Completing the square for LiH₆⁸⁺ as a centred trigonal prism

Nucleus 1 (charge 3) is at (0,0,0); nuclei 2–4 (charge 1) are at height z = 0.72, 0.36 from the z axis, at azimuths 0°, 120° and 240°; nuclei 5–7 (charge 1) are at height z = −0.72, 0.36 from the z axis, at azimuths 0°, 120° and 240°. They are held fixed. An electron in ℝ³, at distances r₁, …, r₇ from them, has H = −½Δ − 3/r₁ − 1/r₂ − … − 1/r₇ in atomic units. We bound its ground energy E from below by an inequality that holds point by point.

Bounds are rounded outwards (lower ones down, upper ones up). Gaps, and the percentages of them closed, come from the printed numbers.

For any real vector field F, ‖∇ψ + Fψ‖² ≥ 0 shows that E is at least the infimum of W = V + ½div F − ½|F|², V being H's potential. With unit vectors uᵢ pointing away from the nuclei, div uᵢ = 2/rᵢ. So F = 3u₁ + u₂ + u₃ + u₄ + u₅ + u₆ + u₇ cancels V exactly, but reaches |F| = 9 far away and proves only E ≥ −40.5.

The point group D₃h makes the sites within {2–7} equivalent. The distances are
site | to 1 | to 2 | to 3 | to 4 | to 5 | to 6 | to 7
1 | 0 | 0.805 | 0.805 | 0.805 | 0.805 | 0.805 | 0.805
2 | 0.805 | 0 | 0.624 | 0.624 | 1.44 | 1.57 | 1.57

Keep those cusps but let F = Σ fᵢuᵢ weaken with tᵢ = rᵢ/(rᵢ + 0.8). Then V + ½div F = Σ [(fᵢ − Zᵢ)/rᵢ + ½uᵢ·∇fᵢ], Zᵢ being the charges. Tuning the coefficients, and then searching among round ones nearby, gives
f₁ = 3 − 2.8t₁ + 5.3t₁² + 4.8t₁(t₂+t₃+t₄+t₅+t₆+t₇),
f₂ = 1 − 2.8t₂ − 6t₂² + 2.8t₂t₁ + 0.1t₂(t₃+t₄) + 2t₂t₅ − 1.1t₂(t₆+t₇),
and the others by symmetry. Far away every t is 1, so Σ fᵢ = 34.3 + 6×(−5) = 4.3 and W = −9.245. At some nearer points, in floating point, with W from the two rounded columns before it:
point | all tᵢ | all fᵢ | V + ½div F | ½F² | W
midway 2–3 | 0.48 0.28 0.28 0.40 0.65 0.65 0.66 | 9.62 0.10 0.10 −0.58 −2.50 −2.50 −2.34 | −8.636 | 2.967 | −11.603
midway 1–2 | 0.33 0.33 0.43 0.43 0.58 0.60 0.60 | 7.41 −0.32 −0.90 −0.90 −2.17 −2.16 −2.16 | −9.057 | 2.809 | −11.866
midway 2–5 | 0.31 0.47 0.54 0.54 0.47 0.54 0.54 | 7.29 −1.33 −1.78 −1.78 −1.33 −1.78 −1.78 | −6.933 | 5.267 | −12.200
midway 2–6 | 0.18 0.50 0.50 0.53 0.50 0.50 0.53 | 5.34 −1.62 −1.62 −1.86 −1.62 −1.62 −1.86 | −7.313 | 4.860 | −12.173
0.8 beyond 2, seen from the centroid | 0.67 0.50 0.60 0.60 0.73 0.75 0.75 | 16.05 −1.00 −1.72 −1.72 −3.02 −2.94 −2.94 | −4.265 | 5.645 | −9.910
At a nucleus W stays finite, but can depend on the direction of approach: −12.17 at 1 and −10.22 ± 1.17 at 2. The lowest value that a search finds is −12.211, at the distances 0.30, 0.92, 0.92, 0.72, 0.92, 0.92, 0.72 from the nuclei. Points prove nothing between them, so interval arithmetic covers space, up to symmetry, with about 800000 boxes, and proves W ≥ −12.22 in all of them and beyond. Hence E ≥ −12.22.

W is concave in the coefficients, so tuning them is a convex problem. The proved floors below come from unrounded coefficients, tuned with a penalty on their size and a margin far away to spare boxes; the last column is the optimum without those, on sample points and uncertified. If ten million boxes give no proof, the penalty is raised, and the table counts only the last try. Gaps are measured from the top of −11.9256 ≤ E ≤ −11.9159, which 18 Sturmian shells give in 2.4 s.
terms in fᵢ | coefficients | E ≥ | gap/(−E) | boxes | time | optimum
tᵢ | 2 | −15.2 | 28% | 2000 | 0.4 s | −15.1
up to tᵢ² | 4 | −13.7 | 15% | 5000 | 0.6 s | −13.6
up to tᵢ⁴ | 8 | −12.48 | 4.7% | 6000000 | 17 s | −12.45
up to tᵢ², tᵢtⱼ | 9 | −12.11 | 1.6% | 1000000 | 13 s | −12.10
up to tᵢ³, tᵢtⱼ | 11 | −12.006 | 0.76% | 4000000 | 45 s | −12.004
up to tᵢ⁴, tᵢtⱼ, tᵢ²tⱼ, tᵢtⱼ² | 23 | −11.947 | 0.26% | 5000000 | 50 s | −11.934

From the optimum −13.6, two more powers of tᵢ close 68% of the gap, and the products tᵢtⱼ instead close 89%. Leaving out one product and its symmetric partners lowers the optimum −12.10 to −12.49 for t₁t₂ (0.805 apart) and −12.16 for t₂t₆ (1.57 apart), but widens the fourth row's optimal gap by under a fifth for t₂t₃ (0.624 apart) or t₂t₅ (1.44 apart).